Partition function of an Ising ferromagnet on a small-world ring

Spins σ = ±1 on sites a to o have H = −ΣJσσ′ over 22 bonds.
J = 1: am, ao, de, dj, en, fg, ij, mn, no
J = 2: ab, bc, cd, ci, cj, ef, gh, hi, kl, kn, lm
J = 3: aj, jk
Bound ln Z at kT = 4.

Bounds are rounded outwards (lower ones down, upper ones up), and the gaps between them come from the printed numbers.

As a trial state, keep only the tree aj, bc, cd, ci, cj, de, ef, gh, hi, jk, kl, kn, lm, no. Correlations multiply along it, with t₁ = tanh(1/4) = 0.2449, t₂ = tanh(1/2) = 0.4621 and t₃ = tanh(3/4) = 0.6351, so the other bonds' J⟨σσ⟩ are: ab via jc, 2t₂²t₃; am via jkl, t₂²t₃²; ao via jkn, t₁t₂t₃²; dj via c, t₂²; en via dcjk, t₁t₂³t₃; fg via edcih, t₁t₂⁵; ij via c, t₂²; mn via lk, t₂³. Gibbs–Bogoliubov adds (2t₂² + t₂³ + 2t₂²t₃ + t₁t₂t₃² + t₂²t₃² + t₁t₂³t₃ + t₁t₂⁵)/T to 15 ln 2 + 2 ln cosh(3/4) + 10 ln cosh(1/2) + 2 ln cosh(1/4), so ln Z ≥ 12.414. Retuning the tree's correlations gives 12.563, with cj moving most, to 0.80.

If a random tree contains each bond with probability ρ, then H is the mean of tree models with couplings J/ρ, and convexity bounds ln Z from above. With the two trees
aj, am, ao, bc, ci, cj, de, dj, ef, fg, hi, jk, kn, lm
ab, aj, cd, ci, ef, en, gh, hi, ij, jk, kl, lm, mn, no
equally likely, ln Z ≤ 15 ln 2 + (7/2) ln cosh(1) + 2 ln cosh(3/4) + (17/2) ln cosh(1/2) ≤ 13.453. Weighting all spanning trees by Π|J| makes ρ = |J| times the effective resistance: it runs from about 0.37 on dj to about 0.86 on ef. The unrounded values give 13.443.

Any n sites can hold Σρ ≤ n − 1, and within that limit the best ρ evens out |J|/ρ. Taking the densest part each time, and then contracting it, gives the bonds among a, b, c, d, i, j, k, with Σ|J| = 18 for six tree bonds; then am, kl, kn, lm, mn, with Σ|J| = 8 for three tree bonds; then de, ef, en, fg, gh, hi, with Σ|J| = 9 for four tree bonds; then ao, no, with Σ|J| = 2 for one tree bond. So ln Z ≤ 15 ln 2 + 6 ln cosh(3/4) + 3 ln cosh(2/3) + 4 ln cosh(9/16) + ln cosh(1/2) ≤ 13.292, whatever the signs.

Splitting Z by the relative signs of some spins merges them into one, which feels the sum of their fields. Each line bounds one branch's ln Z with its own best ρ, after any constant ΣJσσ′/T among the merged spins.
b = j: field 5a + 4c + d + i + 3k; 14 ln 2 + ln cosh(5/4) + ln cosh(1) + 3 ln cosh(3/4) + 3 ln cosh(2/3) + 4 ln cosh(9/16) + ln cosh(1/2) ≤ 12.893
b = −j: field −a − d − i − 3k; 14 ln 2 + ln cosh(3/4) + 3 ln cosh(7/12) + 7 ln cosh(15/28) + 2 ln cosh(1/2) ≤ 11.647
b = j = c: field 5a + 3d + 3i + 3k; 1 + 13 ln 2 + ln cosh(5/4) + 3 ln cosh(3/4) + 3 ln cosh(2/3) + 4 ln cosh(9/16) + ln cosh(1/2) ≤ 12.767
b = j = −c: field 5a − d − i + 3k; −1 + 13 ln 2 + ln cosh(5/4) + ln cosh(3/4) + 3 ln cosh(2/3) + 4 ln cosh(1/2) + 3 ln cosh(5/12) ≤ 10.262
b = −j = c: field −a + d + i − 3k; 13 ln 2 + ln cosh(3/4) + 3 ln cosh(7/12) + 5 ln cosh(1/2) + 3 ln cosh(5/12) ≤ 10.607
b = −j = −c: field −a − 3d − 3i − 3k; 13 ln 2 + 3 ln cosh(3/4) + 3 ln cosh(7/12) + 4 ln cosh(9/16) + 2 ln cosh(1/2) ≤ 11.112
The table sums Z over these branches and those of further splits, giving each its own retuned tree for the lower bound. The spins are picked greedily for the upper bound, in an untimed search. Gaps are relative to ln Z − 15 ln 2, which by enumeration is 2.400.
spins merged | ln Z ≥ | ln Z ≤ | gap | time
bj | 12.621 | 13.146 | 22% | 0.1 s
bjc | 12.638 | 13.095 | 19% | 0.3 s
bjcn | 12.696 | 13.086 | 16% | 0.5 s
bjcna | 12.714 | 12.978 | 11% | 0.8 s
bjcnad | 12.735 | 12.905 | 7.1% | 1 s
bjcnadl | 12.777 | 12.850 | 3.0% | 1 s
bjcnadlk | 12.777 | 12.850 | 3.0% | 2 s

Of two rings of 3 bonds, none is frustrated; of four rings of 4 bonds, none is frustrated. Enumeration gives the levels −37 (×2), −33 (×2), −31 (×8), −29 (×24), … and ln Z = 12.797. Bethe's choice ρ = 1 gives 12.513, which the bounds already show to be too low. At other temperatures, without branching, ln Z is bounded as follows.
T | tree ≥ | exact | reweighted ≤
16 | 10.51 | 10.54 | 10.60
8 | 10.88 | 10.97 | 11.17
2 | 19.66 | 19.77 | 20.22
1 | 37.72 | 37.73 | 37.79